Raising a lower bound a few Pauli strings at a time: 6 electrons in 4 orbitals of carbonyl ylide

Carbonyl ylide (C₂H₄O, SMILES C=[O+][CH2-], with its heavy atoms numbered from the left). Bond lengths in Å: C1–O, O–C3 1.28. We keep 6 electrons in 4 localized RHF/def2-SVP orbitals, and freeze the other 18. Filled in the mean field: 1 = sp(O), 2 = π(C1–O–C3), 3 = p(C1) − p(C3). Empty: 4 = π*(C1–O–C3).

With 3 up and 3 down electrons there are 16 determinants, which fit in 4 qubits. Qubits 1 and 2 say which orbital has no up electron, as 00, 10, 01 or 11 for orbitals 1 to 4, and qubits 3 and 4 say which has no down electron. In Pauli strings, with rounded coefficients in millihartree and without its constant or any very small terms, H is defined as the average of this sum and its image under the exchange of qubits 1 ↔ 3 and 2 ↔ 4:
104 Z1 − 41 X2 + 471 Z2 + 41 Z1X2 − 32 Z1Z2 + 45 X1X3 + 15 Z1Z3 + 7 Z1X4 + 17 Z1Z4 + 29 X2X4 − 78 X2Z4 + 67 Z2Z4 + 23 X1X2X3 − 44 X1Z2X3 + 56 Y1Y2X3 − 7 Z1X2Z3 + 24 Z1Z2Z3 − 57 Z1X2X4 + 78 Z1X2Z4 − 29 Z1Z2X4 + 63 Z1Z2Z4 + 20 X1X2X3X4 − 56 X1X2X3Z4 + 14 Y1Y2X3X4 + 45 X1Z2X3Z4 − 23 Y1Y2X3Z4 + 20 Y1Y2Y3Y4 + 29 Z1X2Z3X4 + 29 Z1X2Z3Z4 + 23 Z1Z2Z3Z4

E₀ is the lowest eigenvalue of this H. Its energy is linear in the moments, the expectation values of Pauli strings. As H is real, we can take the state to be real, so that strings with an odd number of Y's have moment zero. We also average the state over the exchange, so that a string and its image have the same moment. Minimizing ⟨H⟩ over all values of the moments that meet a chosen set of necessary conditions is a semidefinite program, and gives a lower bound (the moment or sum-of-squares hierarchy, or bootstrap).

The conditions that we impose are:
- Box bounds: every moment is within ±1.
- The square O†O has ⟨O†O⟩ ≥ 0 for every real combination O of the operators in a chosen basis, so that their moment matrix ⟨A†B⟩ is positive semidefinite. The basis can hold 1 and any string on one or two qubits, times i if it has an odd number of Y's. Products follow from X² = Y² = Z² = 1, XY = iZ, YZ = iX and ZX = iY. A moment enters the program when it first appears in H or in a condition, so a larger basis can bring new unknowns. So we test a candidate on the known part of its matrix, leaving out the operators whose products with it are new moments.

This H is small enough to diagonalize, so we do that first. To make a trial state, we take the main kets of the exact lowest state, and optimize and round their amplitudes. This trial state, which we don't normalize, gives an upper bound. Its kets give the qubits in order, with Z = 1 on 0 and Z = −1 on 1.
ψ = 10|1111⟩ − 3|0101⟩ − |1010⟩
Its energy is U ≈ −624.000, and its correlation energy, counted from its first ket, is 52. By the gap we mean U minus the lower bound, and by a gain or loss a rise or fall of the lower bound. We also use E₀ to judge our progress and decide when to stop.

We start with these operators in the basis:
Basis: 1, X1, iY1, Z1, X2, iY2, Z2, X3, iY3, Z3, X4, iY4, Z4
The bound is then −1170.

At each step we look for single operators or small groups that would rule out the current minimizer, and shortlist them, mainly by cheap estimates that use ψ. We try each candidate by solving again, and keep the one that raises the bound most per operator. Those that we show or work through are picked afterwards: the winner, and a sample that favours large gains and violations. Choices are made before rounding, and ties or very near ties are broken arbitrarily. Gains, losses and computed bounds follow from the rounded gaps, so a very small gain or loss shows as zero. Moments, matrix entries, weights and other diagnostics are each rounded from unrounded values, so they can disagree in the last digits, or show as zero when small. Numbers are computed in floating point unless they are called proved. Proved bounds are rounded outwards, and the windows between them come from the printed numbers, as do percentages. By the minimizer we mean the optimal moments, taken near their analytic centre if they aren't unique.

The dual solution is a certificate: it writes ⟨H⟩ as the bound plus nonnegative terms, such as weighted squares. A term's slack is its value in ψ, so the slacks add up to the gap and show where the bound, or ψ, falls short. In a tight certificate, an operator's square can therefore have a large weight only if the operator nearly annihilates ψ. A certificate's split into squares isn't unique, so squares that we quote in different places can come from different splits.

Step 1. The gap is 546. We try 50 candidates, and show 11.
Terms with most slack, taking at most one from each block: 78(1 + ⟨Z1X2Z4⟩) has 78; 56(1 + ⟨Y1Y2X3⟩) has 56.
(a) The minimizer has ⟨Z1X2Z3⟩ = 1 (0.00 in ψ; coefficient −7 in ⟨H⟩, counting every term with this moment), ⟨Z1X2Z4⟩ = −1 (0.00 in ψ; coefficient 78 in ⟨H⟩) and ⟨Z1Z2⟩ = 0.91. For O = Z3 − Z4 − Z1X2,
⟨O†O⟩ = 3 − 2⟨Z1Z2⟩ − 2⟨Z1X2Z3⟩ + 2⟨Z1X2Z4⟩ = 3.00 − 1.82 − 2.00 − 2.00 = −2.82, against 1.4 in ψ.
Adding Z1X2 would bring in the new moment ⟨Z1X2X3⟩, and constrain ⟨Z1X2Z4⟩, ⟨Z1X2X4⟩ and ⟨Z1X2Z3⟩, whose box-bound terms have slack 78 + 47 + 7 = 132. It gains 117.
(b) The minimizer has ⟨Y1Y2X3⟩ = −1 (0.00 in ψ; coefficient 56 in ⟨H⟩), ⟨X1X2X3⟩ = −1 (0.00 in ψ; coefficient 23 in ⟨H⟩), ⟨X1X2X3Z4⟩ = 1 (0.00 in ψ; coefficient −56 in ⟨H⟩) and ⟨Z1X2X4⟩ = 1. For O = iZ1Y2 + X1X3 + 0.8 X2 − 0.8 Z2X4,
⟨O†O⟩ = 3.28 + 2⟨Y1Y2X3⟩ − 1.6⟨Z1Z2⟩ − 1.6⟨Z1X2X4⟩ + 1.6⟨X1X2X3⟩ − 1.6⟨X1X2X3Z4⟩ = 3.28 − 2.00 − 1.46 − 1.60 − 1.60 − 1.60 = −4.98, against 1.7 in ψ.
Adding iZ1Y2, X1X3 and Z2X4 would bring in 4 new moments, and constrain ⟨Z1X2Z4⟩, ⟨Y1Y2X3⟩, ⟨X1X2X3Z4⟩, ⟨Z1X2X4⟩ and 3 more, whose box-bound terms have slack 78 + 56 + 56 + 47 + 72 = 309. They gain 293, and separately they gain 2, 54 and 95.
Gains from other candidates: X1X3, X2Z4 and iZ3Y4 → 293; X1X3, Z2X4 and iZ3Y4 → 264; iY2X3 → 31; Z2X3 → 15; X2Z4 → 95; iY2X4 → 3; Y2Y4 → 3; Z2X4 → 95; Z3X4 → 117.
We keep Z1X2. To see why Z1X2 and iY2 go together, note that Z1X2|1111⟩ = −iY2|1111⟩. So this ket of ψ is annihilated by Z1X2 + iY2. Its square averages to 0.36 in ψ, against 1.0 for Z1X2 alone. The new certificate has Z1X2 in the square of Z4 − 0.73 X4 + 0.62 iY2 + 0.59 Z1X2 + 0.84 + …, with weight 66, and its cross terms with Z1X2 supply all of the coefficient 78 of ⟨Z1X2Z4⟩ in ⟨H⟩.

Step 2. The gap is 429. We try 50 candidates, and show 11.
(a) The minimizer has ⟨Y1Y2X3⟩ = −1 (0.00 in ψ; coefficient 56 in ⟨H⟩), ⟨X1X2X3Z4⟩ = 1 (0.00 in ψ; coefficient −56 in ⟨H⟩) and ⟨Z1Z2Z4⟩ = −1. For O = iZ1Y2 + X1X3 − X2Z4,
⟨O†O⟩ = 3 + 2⟨Y1Y2X3⟩ + 2⟨Z1Z2Z4⟩ − 2⟨X1X2X3Z4⟩ = 3.00 − 2.00 − 2.00 − 2.00 = −3.00, against 1.3 in ψ.
Adding iZ1Y2, X1X3 and X2Z4 would bring in 4 new moments, and constrain ⟨Y1Y2X3⟩, ⟨X1X2X3Z4⟩, ⟨Z1Z2X4⟩, ⟨X1X2X3⟩ and 2 more, whose box-bound terms have slack 56 + 56 + 29 + 23 + 30 = 194. They gain 216, and separately they gain 11, 58 and 32.
(b) The minimizer has ⟨X1X2X3⟩ = −1 (0.00 in ψ; coefficient 23 in ⟨H⟩) and ⟨Z1Z2⟩ = 0.73. For O = iY1X3 + 0.9 iY2 + 0.9 Z1X2,
⟨O†O⟩ = 2.62 + 1.8⟨Y1Y2X3⟩ + 1.8⟨X1X2X3⟩ − 1.62⟨Z1Z2⟩ = 2.62 − 1.80 − 1.80 − 1.18 = −2.16, against 1.3 in ψ.
Adding iY1X3 would bring in the new moment ⟨X1Y2Y3⟩, and constrain ⟨Y1Y2X3⟩ and ⟨X1X2X3⟩, whose box-bound terms have slack 56 + 23 = 79. It gains 86.
Gains from other candidates: X1Z2 → 14; Y1Y2 → 37; iZ1Y2, X1X3 and Z3Z4 → 197; X1X3 → 58; X1Z3 → 11; Z1Z3 → 14; Z1X4 → 26; Y2Y4 → 9; Z3Z4 → 83.
We keep iY1X3. The new certificate has iY1X3 in the square of iY2 − 0.7 X2 + 0.43 iY1X3 + 1.47 + …, with weight 65, and its cross terms with iY1X3 supply all of the coefficient 56 of ⟨Y1Y2X3⟩ in ⟨H⟩.

In tables, O combines the new operators, and perhaps some already in the basis, so that its square has a negative average at the minimizer.

Step 3. The gap is 343. We try 49 candidates, and show 8.
Terms with most slack: 56(1 − ⟨X1X2X3Z4⟩) has 56; 23(1 + ⟨Z1Z2Z3Z4⟩) has 46; 29(1 − ⟨Z1Z2X4⟩) has 29.
The off-diagonal moments that lower the minimizer's energy most, relative to ψ, are ⟨X1X2X3Z4⟩ = 1 (0.00 in ψ; coefficient −56 in ⟨H⟩), ⟨Z1Z2X4⟩ = 1 (0.00 in ψ; coefficient −29 in ⟨H⟩), ⟨Z1X2Z3Z4⟩ = −1 (0.00 in ψ; coefficient 29 in ⟨H⟩) and ⟨Z1X2Z4⟩ = −0.31 (0.00 in ψ; coefficient 78 in ⟨H⟩).
The minimizer has ⟨Z1Z3⟩ = 0.59 (1.00 in ψ), ⟨Z2⟩ = −0.92 and ⟨Z1Z2Z3⟩ = −1. For O = Z2Z3 + 0.6 Z1 + 0.5 Z3,
⟨O†O⟩ = 1.61 + 1.2⟨Z1Z2Z3⟩ + ⟨Z2⟩ + 0.6⟨Z1Z3⟩ = 1.610 − 1.200 − 0.920 + 0.354 = −0.156, against 0.050 in ψ.
Adding Z2Z3 would bring in the new moments ⟨X1Z2Z3⟩ and ⟨Y1Z2Y3⟩, and constrain ⟨Z1Z2Z4⟩ and ⟨Z1Z2Z3⟩, whose box-bound terms have slack 10 + 0 = 10. It gains 13.
Other candidates:
add | O | ⟨O†O⟩ | in ψ | gain
Z1Z2 | Z1Z2 − 0.6 X4 + 0.6 Z4 − 0.6 iY1X3 | −1.5 | 0.42 | 72
Z1Z2, Z3Z4 | Z1 + Z1Z2 + Z3Z4 | −2.8 | 1.1 | 144
Z1X4 | Z2 − Z1X4 − 0.6 X4 − 0.5 Z1 | −1.4 | 0.79 | 27
Z1Z4 | Z1Z4 + 0.7 Z2 − 0.7 iY1X3 | −0.82 | 0.045 | 48
X2X3 | X1 + 0.9 X3 − 0.7 iY1 − 0.5 iY3 + 0.4 X2X3 | −0.18 | 0.19 | 1
iY2X4 | iY2X4 + 0.8 Z1X2 + 0.8 iY1X3 | −1.4 | 2.4 | 49
Z3Z4 | Z3Z4 + 0.8 Z1 − 0.8 X2 | −1.1 | 0.71 | 76
We keep Z3Z4. Note that Z3Z4|1111⟩ = −Z2|1111⟩. So this ket of ψ is annihilated by Z3Z4 + Z2. Its square averages to 0.33 in ψ, against 1.0 for Z3Z4 alone. The new certificate has Z3Z4 in the square of Z3Z4 + 0.93 Z2 + 0.43 Z1X2 + 1.32 + …, with weight 34, and its cross terms with Z3Z4 supply all of the coefficient 29 of ⟨Z1X2Z3Z4⟩ in ⟨H⟩.

Step 4. The gap is 266.5. We try 50 candidates, and show 10.
The minimizer has ⟨X1Z2X3⟩ = 1 (0.55 in ψ; coefficient −44 in ⟨H⟩) and ⟨Z1Z2Z4⟩ = −0.95. For O = Z1Z4 + 0.7 Z2 − 0.7 iY1X3,
⟨O†O⟩ = 1.98 + 1.4⟨Z1Z2Z4⟩ − 1.4⟨X1Z2X3⟩ = 1.98 − 1.33 − 1.40 = −0.75, against 0.045 in ψ.
Adding Z1Z4 would bring in the new moment ⟨X1Z2Z3⟩, and constrain ⟨X1Z2X3⟩, whose box-bound term has slack 20. It gains 30.1.
Other candidates:
add | O | ⟨O†O⟩ | in ψ | gain
iZ1Y2 | Z1X2 − 0.9 iZ1Y2 − 0.5 Z3 + 0.5 Z4 − 0.2 X4 | −0.056 | 0.10 | 2.2
Z1Z2 | Z1 + Z1Z2 + Z3Z4 | −2.8 | 1.1 | 67.3
X1X3 | Z2 − 0.7 X1X3 + 0.7 Z3Z4 | −0.75 | 0.045 | 27.4
Y1Y3 | iY1X3 + 0.9 Y1Y3 + 0.6 iY2 + 0.6 Z1X2 + 0.3 Z1 | −0.079 | 0.20 | 1.4
Z1Z3 | X2 − iY2 − 0.8 Z1 − 0.8 Z1Z3 − 0.4 iY1X3 + 0.2 X4 | −0.087 | 0.024 | 0.8
X1X4, Z2X3 | Z2X3 − 0.6 X1 − 0.6 X1X4 + 0.5 iY3 | −1.4 | 0.50 | 57.5
Z1Z4, Z2Z3 | Z1 + Z1Z4 + Z2Z3 | −2.8 | 1.1 | 74.4
iY2Z4 | iY2Z4 − 0.7 Z1X2 − 0.7 iY1X3 | −0.81 | 0.81 | 19.6
Z2Z4 | Z2Z4 + 0.6 Z1 + 0.4 Z3 + 0.33 iY1X3 | −0.033 | 0.076 | 1.3
We keep Z1Z2. Note that Z1Z2|1111⟩ = −Z2|1111⟩. So this ket of ψ is annihilated by Z1Z2 + Z2. Its square averages to 0.33 in ψ, against 1.0 for Z1Z2 alone. The new certificate has Z1Z2 in the square of Z1Z2 + 0.79 Z2 − 0.72 iY1X3 − 0.64 iY2 + …, with weight 30, and its cross terms with Z1Z2 supply all of the coefficient −44 of ⟨X1Z2X3⟩ in ⟨H⟩.

Step 5. The gap is 199.2. We try 49 candidates, and show 8.
(a) The minimizer has ⟨X1X2X3Z4⟩ = 1 (0.00 in ψ; coefficient −56 in ⟨H⟩) and ⟨Z2Z4⟩ = 0.88. For O = Z2X4 + 0.7 iY4 − 0.7 X1X3,
⟨O†O⟩ = 1.98 − 1.4⟨Z2Z4⟩ − 1.4⟨X1X2X3Z4⟩ = 1.98 − 1.23 − 1.40 = −0.65, against 0.58 in ψ.
Adding X1X3 and Z2X4 would bring in the new moments ⟨X1X2Z4⟩ and ⟨X1Z2X4⟩, and constrain ⟨X1X2X3Z4⟩, whose box-bound term has slack 56. They gain 68.2, and separately they gain 6.7 and 3.3.
(b) For O = X2Z4 + 0.7 iY2 − 0.7 X1X3,
⟨O†O⟩ = 1.98 − 1.4⟨Z2Z4⟩ − 1.4⟨X1X2X3Z4⟩ = 1.98 − 1.23 − 1.40 = −0.65, against 0.58 in ψ.
Adding X1X3 and X2Z4 would bring in the new moments ⟨X1X2Z4⟩ and ⟨X1Z2X4⟩, and constrain ⟨X1X2X3Z4⟩, whose box-bound term has slack 56. They gain 67.9, and separately they gain 6.7 and 3.0.
Gains from other candidates: X1X3, X2Z4 and iY2Z4 → 93.1; X1X3, Z2X4 and Z2Z4 → 88.5; X2X4 → 2.9; iX2Y4 → 2.2; iY2Z4 → 24.7; Z3X4 → 23.5.
We keep X1X3 and Z2X4. Note that X1X3|1111⟩ = iY1X3|1111⟩. So this ket of ψ is annihilated by X1X3 − iY1X3. Its square averages to 0.33 in ψ, against 1.0 for X1X3 alone. The new certificate has X1X3 in the square of iY2 − 0.85 X1X3 − 0.72 X2 + 0.6 Z2X4 + 0.49 iY1X3 + …, with weight 55, and its cross terms with X1X3 supply all of the coefficient −56 of ⟨X1X2X3Z4⟩ in ⟨H⟩.

Step 6. The gap is 131.0. We try 25 candidates, and show 8.
(a) The minimizer has ⟨X1Z2X3Z4⟩ = −1 (−0.55 in ψ; coefficient 45 in ⟨H⟩) and ⟨Z1Z2Z4⟩ = −0.85. For O = Z2Z4 + 0.8 X1X3 + 0.6 Z1,
⟨O†O⟩ = 2 + 1.6⟨X1Z2X3Z4⟩ + 1.2⟨Z1Z2Z4⟩ = 2.00 − 1.60 − 1.02 = −0.62, against 0.12 in ψ.
Adding Z2Z4 would bring in the new moment ⟨X1Z2Z4⟩, and constrain ⟨X1Z2X3Z4⟩, whose box-bound term has slack 20. It gains 20.3.
(b) The minimizer has ⟨Y1Y2X3Z4⟩ = 1 (0.00 in ψ; coefficient −23 in ⟨H⟩) and ⟨Z2Z4⟩ = 0.96. For O = iY2Z4 + 0.7 X2 − 0.7 iY1X3,
⟨O†O⟩ = 1.98 − 1.4⟨Z2Z4⟩ − 1.4⟨Y1Y2X3Z4⟩ = 1.98 − 1.34 − 1.40 = −0.76, against 0.58 in ψ.
Adding iY2Z4 would bring in the new moments ⟨Y1Y2Z4⟩ and ⟨Y1Z2Y4⟩, and constrain ⟨Y1Y2X3Z4⟩, whose box-bound term has slack 23. It gains 23.5.
Gains from other candidates: Z1Z3 → 2.1; Z1Z3, X2X4 and Z2Z4 → 68.5; Z2Z3 → 3.3; X2X4 → 22.2; X2X4 and iY2X4 → 38.1; iX2Y4 → 2.4.
We keep iY2Z4. Note that iY2Z4|1111⟩ = −iY2|1111⟩. So this ket of ψ is annihilated by iY2Z4 + iY2. Its square averages to 0.036 in ψ, against 1.0 for iY2Z4 alone. The new certificate has iY2Z4 in the square of X4 − 0.75 Z1Z2 − 0.66 iY2 − 0.64 iY2Z4 + 0.4 iY1X3 + …, with weight 45, and its cross terms with iY2Z4 supply all of the coefficient −23 of ⟨Y1Y2X3Z4⟩ in ⟨H⟩.

Step 7. The gap is 107.5. We try 24 candidates, and show 8.
Terms with most slack: 29(1 + ⟨Z1X2Z3X4⟩) has 24; 20(1 + ⟨X1X2X3X4⟩) has 21.
Off the diagonal, the energy is lowered most by ⟨Z1X2Z3X4⟩ = −1 (−0.18 in ψ; coefficient 29 in ⟨H⟩), ⟨X1X2X3X4⟩ = −1 (0.05 in ψ; coefficient 20 in ⟨H⟩), ⟨Y1Y2Y3Y4⟩ = −1 (0.05 in ψ; coefficient 20 in ⟨H⟩) and ⟨X1Z2X3Z4⟩ = −1 (−0.55 in ψ; coefficient 45 in ⟨H⟩).
add | O | ⟨O†O⟩ | in ψ | gain
Z1Z3, X2X4 | X2X4 + 0.8 X1X3 + 0.8 Z1Z3 | −1.5 | 1.4 | 45.0
Z1Z3, X2X4, iY2X4 | X2X4 + 0.7 X1X3 + 0.7 Z1Z3 − 0.5 iY2X4 | −2.0 | 0.54 | 63.1
Z1Z3, X2X4, Z2Z4 | X2X4 + 0.9 X1X3 + 0.7 Z1Z3 + 0.3 Z2Z4 | −1.6 | 1.6 | 68.2
Z1Z4 | Z1 + Z3 + Z1Z4 + Z3Z4 | −0.088 | 0.15 | 1.5
X2Z3 | Z1Z2 + 0.7 Z1 + 0.4 Z4 − 0.4 X2Z3 + 0.3 iY2Z4 − 0.2 X1X3 | −0.012 | 0.067 | 1.5
X2X4, iY2X4 | X2X4 − iY2X4 + 0.9 X1X3 − 0.9 iY1X3 | −3.2 | 0.50 | 36.9
Z2Z4 | Z2Z4 + 0.8 X1X3 + 0.6 Z1 | −0.60 | 0.12 | 19.7
Z3X4 | Z1X2 + 0.8 Z3X4 + 0.6 iY2 | −0.59 | 0.73 | 21.9
We keep Z1Z3, X2X4 and Z2Z4.

Step 8. The gap is 39.3. We try 22 candidates, and show 6.
Terms with most slack: 20(1 + ⟨Y1Y2Y3Y4⟩) has 21; 14(1 + ⟨Y1Y2X3X4⟩) has 15.
Off the diagonal, the energy is lowered most by ⟨Y1Y2Y3Y4⟩ = −1 (0.05 in ψ; coefficient 20 in ⟨H⟩), ⟨Y1Y2X3X4⟩ = −1 (0.05 in ψ; coefficient 14 in ⟨H⟩), ⟨Z1X2Z3X4⟩ = −0.32 (−0.18 in ψ; coefficient 29 in ⟨H⟩) and ⟨X1Z2X3Z4⟩ = −0.61 (−0.55 in ψ; coefficient 45 in ⟨H⟩).
add | O | ⟨O†O⟩ | in ψ | gain
Y1Y2, X3X4, Y3Y4 | Y1Y2 + 0.9 X3X4 + 0.9 Y3Y4 | −2.2 | 1.5 | 20.9
iX1Y3, iX2Y4 | iX2Y4 + 0.7 iX1Y3 − 0.7 X2X4 | −0.78 | 0.68 | 17.4
Y1Y3, iX2Y4, Y2Y4 | Y2Y4 + 0.7 Y1Y3 + 0.7 iX2Y4 | −0.78 | 0.68 | 22.7
Z1Z4 | Z1 + Z1Z4 + 0.6 Z4 − 0.4 Z1Z3 − 0.2 X2X4 + 0.9 | −0.043 | 0.021 | 1.2
iX2Y4 | X2X4 − 0.9 iX2Y4 + 0.8 Z1Z3 − 0.6 | −0.19 | 0.010 | 2.4
iY2X4 | iY2X4 + 0.7 iY1X3 − 0.7 X2X4 | −0.78 | 0.68 | 17.3
We keep iY2X4. The new certificate has iY2X4 in the square of X2X4 − 0.93 iY2X4 − 0.62 X4 + 0.49 Z1Z3 + …, with weight 37.

Step 9. The gap is 21.99. We try 22 candidates, and show 7.
(a) The minimizer has ⟨Y1Y2Y3Y4⟩ = −1 (0.05 in ψ; coefficient 20 in ⟨H⟩) and ⟨Z1⟩ = −0.81. For O = Y3Y4 + 0.8 Y1Y2 + 0.6 iX3Y4,
⟨O†O⟩ = 2 + 1.6⟨Y1Y2Y3Y4⟩ + 1.2⟨Z1⟩ = 2.00 − 1.60 − 0.97 = −0.57, against 1.1 in ψ.
Adding Y1Y2, iX3Y4 and Y3Y4 would bring in 5 new moments, and constrain ⟨Y1Y2Y3Y4⟩, whose box-bound term has slack 21.1. They gain 7.79, though none of them helps alone.
(b) The minimizer has ⟨Z2⟩ = −0.98. For O = Y3Y4 + 0.7 Y1Y2 + 0.7 iY3X4,
⟨O†O⟩ = 1.98 + 1.4⟨Y1Y2Y3Y4⟩ + 1.4⟨Z2⟩ = 1.98 − 1.40 − 1.37 = −0.79, against 0.68 in ψ.
Adding Y1Y2, iY3X4 and Y3Y4 would bring in 6 new moments, and constrain ⟨Y1Y2Y3Y4⟩, whose box-bound term has slack 21.1. They gain 16.02, though none of them helps alone.
Gains from other candidates: iY1X2, Y1Y2 and Y3Y4 → 16.02; Y1Y3, iX2Y4 and Y2Y4 → 20.86; Y1Y3 and Y2Y4 → 20.59; iY1X4, Y1Y4 and Y2Y3 → 15.86; Y1Y4, iX2Y3 and Y2Y3 → 15.86.
We keep Y1Y3 and Y2Y4.

With 13 operators added, the bound is −625.404 and the gap is 1.404. We stop here, because little is left to gain in this way.

Putting every allowed operator into the basis would leave a gap of 1.034.

To see which of the first 8 choices still matter, we take each out of the final basis in turn:
operators | gain when added | loss if removed now
Z1X2 | 117 | 0.152
iY1X3 | 86 | 99.0
Z3Z4 | 76 | 0.676
Z1Z2 | 67.3 | 1.022
X1X3, Z2X4 | 68.2 | 103.4
iY2Z4 | 23.5 | 22.80
Z1Z3, X2X4, Z2Z4 | 68.2 | 69.2
iY2X4 | 17.3 | 18.53

The sum-of-squares certificate for the conditions that we chose, rounded to rational numbers and verified in exact arithmetic, proves E₀ ≥ −625.405. These are some of its main squares:
weight | operator | slack
64 | iY1X3 + 0.7 Z2X4 + 0.68 X4 − 0.62 X1X3 + … | 0.33
58 | iY2X4 − 0.51 X2X4 − 0.38 Z1Z3 + 0.37 Y2Y4 + … | 0.33
31 | X4 − 0.68 iY4 − 0.58 Z2 − 0.53 Z4 + … | 0.17
25 | Z1Z2 + 0.93 Z3Z4 + 0.81 Z3 + 0.58 Z1 + … | 0.51
8.6 | X1X3 + 0.91 X2X4 + 0.88 Y2Y4 + 0.64 Y1Y3 + … | 0.06

With the trial state, we have proved −625.405 ≤ E₀ ≤ −624.000, a window of 1.405, or 2.7% of ψ's correlation energy. Our earlier diagonalization gave E₀ ≈ −625.034, so the lower bound is off by 0.371 and the upper by 1.034.